Stretching zero-point energy of 1,1-dichloropropane

Consider the 6 bonds to hydrogen of 1,1-dichloropropane (SMILES CCC(Cl)Cl), with the dihedral H–C–C–C near 180°, leaving out all other motion: 1 is C–H (1.095 Å, a = 1.98 Å⁻¹); 2 and 3 are C–H (1.104 Å, a = 1.95 Å⁻¹); 4 and 5 are C–H (1.100 Å, a = 1.93 Å⁻¹); 6 is C–H (1.101 Å, a = 1.93 Å⁻¹). With Δrᵢ a bond's extension and aᵢ its Morse parameter, let xᵢ = aᵢΔrᵢ ∈ ℝ, pᵢ = −i∂/∂xᵢ and yᵢ = 1 − exp(−xᵢ). Wilson's kinetic matrix and B3LYP/def2-SVP force constants, rounded and without couplings under 0.4%, give symmetric matrices g and f. In cm⁻¹, H = p·gp + y·fy, with

p·gp = 71.1p₁² + 68.9(p₂² + p₃²) + 67.5(p₄² + p₅² + p₆²) − 3.1p₂p₃ − 3.3(p₄p₅ + p₄p₆ + p₅p₆),
y·fy = 34900y₁² + 34300(y₂² + y₃²) + 36100(y₄² + y₅²) + 35900y₆² + 410y₂y₃ + 320(y₄y₆ + y₅y₆).

Bound its lowest eigenvalue E. All claims are about this model, not about experiment.

Bounds, including any figure marked "at least", are rounded outwards (lower ones down, upper ones up); within lower bounds, ε and d·η/2 are rounded up, and the bonds' energies down. The percentages below come from the printed numbers.

Uncoupled, each bond would be a Morse oscillator with energy √(gᵢᵢfᵢᵢ) − gᵢᵢ/4, in all 1557.4678 + 2·1520.0681 + 2·1544.1343 + 1539.8042 = 9225.6768. Since |2gᵢⱼpᵢpⱼ| ≤ ε(gᵢᵢpᵢ² + gⱼⱼpⱼ²) for ε = |gᵢⱼ|/√(gᵢᵢgⱼⱼ), and likewise for f, paying for the cross terms leaves the shares (1, 0.977, 0.977, 0.95, 0.95, 0.95) of the gᵢᵢ and (1, 0.994, 0.994, 0.995, 0.995, 0.99) of the fᵢᵢ. So E ≥ 1557.46 + 2·1498.11 + 2·1501.64 + 1493.62 = 9050.58, and with one quantum in bond 6 the next level is at least 11941.65.

Completing a square with any vector field F(x) gives p·gp ≥ div F − F·g⁻¹F. Take F = N(y − η) for a matrix N with diagonal d, so that div F = Σdᵢ(1 − yᵢ), and put η = f⁻¹d/2. What remains is a quadratic form, and

E ≥ tr N − d·η/2 whenever f − Nᵀg⁻¹N ⪰ 0.

For N = diag(1575.2, 1524.4, 1524.4, 1525.7, 1525.7, 1524.9) that matrix has the pivots 1.90, 556, 3.45, 1570, 1100, 4.14, and E ≥ 9200.3 − 99.60. The choice N = √(gf) makes the matrix vanish. Its trace is half the sum of the harmonic frequencies 3048.9, 3050.9, 3099.7, 3144.7, 3150.5, 3159.9, which before their rounding is at least 9327.3215. It has d = (1575.24, 1537.14, 1537.14, 1560.73, 1560.73, 1556.35) and η = (0.0226, 0.0223, 0.0223, 0.0215, 0.0215, 0.0215), whose unrounded values give d·η/2 ≤ 102.3212.

From above, take the product of exp(−bᵢ(1 − mᵢ)xᵢ + bᵢyᵢ), with b = (22.16, 22.31, 22.31, 23.13, 23.13, 23.06) and means ⟨y⟩ = m = (0.0226, 0.0223, 0.0223, 0.0215, 0.0215, 0.0215). Its energy is 4562.11 (kinetic) + 4561.66 (variances) + 102.41 (m·fm). Ritz's method multiplies it by polynomials in y. Each distance below is to the best opposite bound, 9225.009191 or 9225.009193, relative to the anharmonic correction 102.3212.

method | bound | distance | time
N diagonal | ≥ 9100.70 | 121% | 20 ms
N on bonds that meet (14 entries) | ≥ 9225.0003 | 0.0087% | 20 ms
N full (36 entries) | ≥ 9225.0003 | 0.0087% | 8 ms
degree 0 (1 function) | ≤ 9226.2 | 1.2% | 30 ms
degree 2 (28 functions) | ≤ 9225.027 | 0.017% | 30 ms
degree 4 (210 functions) | ≤ 9225.009218 | 2.6×10⁻⁵% | 50 ms
degree 6 (924 functions) | ≤ 9225.009193 | 2.0×10⁻⁶% | 50 ms

Temple's inequality, with the variance 0.001669 at degree 6 and the next level's bound 11941.65, gives E ≥ 9225.009191. That beats the full N. So 9225.009191 ≤ E ≤ 9225.009193 for 1,1-dichloropropane, and the uncoupled value is too high by at least 0.66.

Forcing some entries of N to zero, and maximizing its trace again, shows what the 5 kinds of pair with the largest |NᵢⱼNⱼᵢ| are worth; the loss is the fall in the lower bound. Couplings are relative to the geometric mean of the diagonal, and the correlation of the y's is the Ritz state's.

pairs | bonds | in g | in f | correlation | loss
(4,5) | C–H, C–H | −0.024 | 0 | −0.012 | 38
(4,6) (5,6) | C–H, C–H | −0.024 | 0.004 | −0.014 | 44
(2,3) | C–H, C–H | −0.022 | 0.006 | −0.014 | 25
(1,2) (1,3) | C–H, C–H | 0 | 0 | 0.000 | <0.3
(1,4) (1,5) | C–H, C–H | 0 | 0 | 0.000 | <0.3

For other masses, recalculate the full N, and the Ritz value at degree 6 with b and m adapted to the new g. A deuteron on bond 1 makes g₁₁ = 38.34 and 8814.6955 ≤ E ≤ 8814.7044. A deuteron on bond 2 makes g₂₂ = 37.12 and 8823.8428 ≤ E ≤ 8823.8522. A deuteron on bond 4 makes g₄₄ = 36.37 and 8817.2961 ≤ E ≤ 8817.3062. A deuteron on bond 6 makes g₆₆ = 36.37 and 8818.3963 ≤ E ≤ 8818.4064. In this model deuterium therefore prefers bond 1 (C–H), by at least 2.5 cm⁻¹.

Gaps and ratios use the printed bounds unless stated. Intermediate decimals and uncertified values are each rounded from full precision. The final lower bound is from Temple's inequality.